Three spinless fermions on a ring with a well

Three spinless fermions (ħ = m = 1) move in the continuum on a ring of circumference 6, with −3 ≤ x ≤ 3, in the potential v(x) = −2χ[−0.5, 0.5], where χ is 1 on its interval and 0 elsewhere. They have the softened dipolar repulsion w(r) = 0.5/(r² + 1)^(3/2) along the chord r = (6/π)|sin(πΔx/6)|. E is the lowest level without flux. What does a flux Φ of half a quantum do?

Bounds, including those on w and one-particle levels, are rounded outwards (lower ones down, upper ones up). Tabulated gaps come from the printed numbers.

The lowest one-particle levels are:
Φ | orbital | free wavenumber | energy to first order in v | certified at least
0 | 1 | 0 | 0 − 0.333 | −0.909
0 | 2, 3 | ±(1/3)π | 0.548 − 0.333 ± 0.276 | 0.246, 0.468
0 | 4, 5 | ±(2/3)π | 2.193 − 0.333 ± 0.138 | 1.872, 1.955
½ | 1, 2 | ±(1/6)π | 0.137 − 0.333 ± 0.318 | −0.907, 0.115
½ | 3, 4 | ±(1/2)π | 1.234 − 0.333 ± 0.212 | 0.899, 1.075
Dropping w gives E ≥ −0.909 + 0.246 + 0.468 = −0.195, and w ≥ w(6/π) ≥ 0.049 for each of three pairs raises that to −0.048.

A preliminary trial state gives E ≤ 0.12. Bazley's inequality w ≥ P[P(w + c)⁻¹P]⁻¹P − c holds for any projection P and shift c > 0. If P keeps the orbital products with energy under the cutoff 0.12 + 3c, all others stay at or above 0.12, and a finite matrix gives the bound. Projected singly, the pairs in the orbitals (1,2,3), even or odd under exchange, would trade means for harmonic means:
pair | number | ⟨w⟩ | 1/⟨1/(w + 0.3)⟩ − 0.3
(1,2) odd | 1 | 0.091 − 0.014 ≈ 0.077 | 0.073
(1,3) odd | 1 | 0.169 − 0.041 ≈ 0.128 | 0.114
(2,3) odd | 1 | 0.158 − 0.052 ≈ 0.106 | 0.095
First order is about −0.195 + 0.077 + 0.128 + 0.106 ≈ 0.116. The cutoff 1.02 keeps one state and gives 0.089. The best trial state's main configurations in the first eight orbitals have these uncertified weights.
orbitals | energy | in that matrix's lowest state | in the best trial state
(1,2,3) | −0.909 + 0.246 + 0.468 = −0.195 | 1.0000 | 0.9990
(1,2,5) | −0.909 + 0.246 + 1.955 = 1.292 | left out | 0.0005
(1,4,5) | −0.909 + 1.872 + 1.955 = 2.918 | left out | 0.0003
all others | – | under 0.0005 | 0.0002

Rayleigh–Ritz gives upper bounds, and gaps are relative to w's effect, 0.308.
c | cutoff | states | lower | upper | gap | time
0.3 | 1.02 | 1 | 0.089 | 0.116 | 8.8% | 20 ms
0.7 | 2.22 | 5 | 0.103 | 0.116 | 4.2% | 30 ms
1.5 | 4.62 | 14 | 0.1118 | 0.1136 | 0.58% | 30 ms
3 | 9.12 | 36 | 0.11293 | 0.11334 | 0.13% | 30 ms
7 | 21.12 | 136 | 0.11313 | 0.11327 | 0.045% | 50 ms
15 | 45.12 | 449 | 0.11314 | 0.11326 | 0.039% | 0.13 s
30 | 90.12 | 1325 | 0.11314 | 0.11326 | 0.039% | 1.2 s
At the fixed cutoff 45.12, c = 0.75 gives 0.11314, c = 7.5 gives 0.11314, c = 15 gives 0.11314 and c = 16.5 gives only the omitted states' 45.12 − 3 × 16.5 = −4.38. Altogether 0.11314 ≤ E ≤ 0.11326. Even without w, the enclosures of the orbital energies would leave a gap of 0.00011.

The same method encloses the other state.
state | bound without w | main orbitals and weight | lower | upper | minus E
lowest level at Φ = ½ | 0.107 | (1,2,3), over 99% | 0.404400 | 0.404495 | [0.291140, 0.291355]
The flux raises the ground state by between 0.291140 and 0.291355.

Other repulsions give:
w | ground state at Φ = 0 | at Φ = ½ | shift
0.05/(r² + 1)^(3/2) | [−0.16328, −0.16316] | [0.13810, 0.13820] | [0.30126, 0.30148]
0.125/(r² + 1)^(3/2) | [−0.11692, −0.11679] | [0.18272, 0.18283] | [0.29951, 0.29975]
0.25/(r² + 1)^(3/2) | [−0.03991, −0.03979] | [0.25688, 0.25698] | [0.29667, 0.29689]
0.75/(r² + 1)^(3/2) | [0.26498, 0.26510] | [0.55091, 0.55101] | [0.28581, 0.28603]